Six spin-polarized electrons on Haldane's sphere at 2l = 18 with V₁ and V₃ repulsion

N = 6 spin-polarized electrons share the 19 orbitals of one Landau level on a sphere, a finite shell with l = 9. That is one flux quantum above the value 2l = (5/2) N + 2 of the conjugate Read–Rezayi ν = 2/5 state. With n_m the number of pairs of angular momentum 2l − m (m odd), and Haldane's pseudopotentials V_m as coefficients,
H = n₁ + 0.1 n₃.
Bound the ground-state energy E.

Bounds are rounded outwards (lower ones down, upper ones up), and the certificate's constant down. Gaps come from the printed numbers.

The 9 numbers n_m ≥ 0 sum to 15. Spread evenly over the pair states they give 3.3421, the mean energy of all 27,132 states. The occupations 1000000111100000001 of the L_z orbitals give E ≤ 1.2679. An unrestricted determinant (50 ms) gives E ≤ 0.7947. The best vector in 920 occupation states (20 ms) gives E ≤ 0.3477. Gaps to the best upper bound are given as shares of the 2.9944 gained below that mean.

Minimizing ⟨H⟩ over mean n_m, under conditions that every state obeys, bounds E from below. The rank-k density multipole has the square G_k = 6 + 2 Σ R_k(m) n_m ≥ 0, where the 6j symbol in R_k(m) = 19(−1)^m{9 9 18−m; 9 9 k} makes it a polynomial in x = (18 − m)(19 − m)/180 − 1: R₁ = x, R₂ = (180 x² + x − 60)/119.
The G_k with k ≤ 2 leave the bound at the trivial 0.
With G₁, …, G₃ alone, the minimum 0.0008 has n₃ ≈ 0.00801, n₅ ≈ 11.75, n₁₅ ≈ 1.30 and n₁₇ = 33/17, where R₃ ≈ −0.424, −0.031, −0.628, −0.933 and G₁ = G₂ = G₃ = 0. Dually, with rounded multipliers, every V_m ≥ 0.1158 + 0.2755 R₁ + 0.2314 R₂ + 0.0719 R₃, and Σ R_k n_m ≥ −3, so E ≥ 15·0.1158 − 3·0.5788 ≥ 0.0006.
Each row gives the bound, and the multipole that its minimum violates most, both from unrounded n_m.
conditions | E ≥ | gap | worst multipole | time
G_k, k ≤ 2 | 0.0000 | 12% | G₁₁ = −2.4 | <1 ms
G_k, k ≤ 3 | 0.0008 | 12% | G₁₂ = −1.4 | <1 ms
G_k, k ≤ 4 | 0.0008 | 12% | G₁₂ = −1.4 | <1 ms
G_k, k ≤ 5 | 0.0008 | 12% | G₁₂ = −1.4 | <1 ms
G_k, k ≤ 6 | 0.0008 | 12% | G₁₂ = −1.4 | <1 ms
G_k, k ≤ 8 | 0.0008 | 12% | G₁₂ = −1.4 | <1 ms
G_k, k ≤ 10 | 0.0008 | 12% | G₁₂ = −1.4 | 20 ms
G_k, k ≤ 12 | 0.0626 | 9.5% | all ≥ 0 | 1 ms

A rounded certificate for the full linear program subtracts
0.096 G₁ + 0.056 G₂ + 0.02 G₁₁ + 0.027 G₁₂
from H, leaving the constant −1.194000 and pair energies ≥ 0.083333. So E ≥ 15·0.083333 − 1.194000 ≥ 0.0559. The best trial state's excess of 0.2918 over that sits, by unrounded values, in G₁₂ (26%), G₁₁ (21%), G₂ (18%), n₉ (14%), n₁₁ (6%) and n₁₃ (6%), with the other 9% in smaller terms. The unrounded certificate, which isn't printed, proves the stronger 0.0626.

For cubic O, O†O + OO† has no three-body part, so it constrains the n_m too. Its positivity for O = a†a†a† (T1: 23 blocks up to 3×3, 20 ms) leaves the bound as it is. Adding O = a†a†a (T2: 27 blocks up to 9×9, 90 ms) gives 0.2506 (gap 3.2%). In all, 0.2506 ≤ E ≤ 0.3477, with the lower bound from the run with T2, whose own certificate isn't printed.

The mean n_m at each optimum, and the structure factor from all the unrounded n_m (uncertified):
m | x | spread evenly | linear program | + T1, T2 | best trial
1 | 0.70 | 3.07 | 0 | 0.00 | 0.01
3 | 0.33 | 2.72 | 0.63 | 2.51 | 3.38
5 | 0.01 | 2.37 | 9.91 | 6.29 | 4.61
7 | −0.27 | 2.02 | 1.46 | 2.13 | 2.45
9 | −0.50 | 1.67 | 0 | 0.65 | 1.27
11 | −0.69 | 1.32 | 0 | 0.64 | 0.77
13 | −0.83 | 0.96 | 0 | 0.80 | 0.87
15 | −0.93 | 0.61 | 0.73 | 1.09 | 1.01
17 | −0.99 | 0.26 | 2.28 | 0.90 | 0.64
G_k/6 for k = 1, …, 12, linear program: 0, 0, 0.12, 3.11, 0.47, 0.59, 0.18, 2.04, 1.39, 1.03, 0, 0.
+ T1, T2: 0.00, 0.12, 0.42, 2.12, 1.01, 0.76, 0.78, 1.24, 1.06, 0.74, 0.40, 0.30.
Best trial: 0.02, 0.16, 0.54, 1.74, 1.09, 1.01, 0.91, 0.96, 0.86, 0.67, 0.52, 0.48.

With the same H and other fluxes:
2l | E ≥ | E ≤
16 | 0.4403 | 0.5413
17 | 0.3380 | 0.4356
18 | 0.2506 | 0.3477
19 | 0.1743 | 0.2369
The cusp E(17) + E(19) − 2E(18) lies between −0.1831 and 0.1713, which leaves its sign open.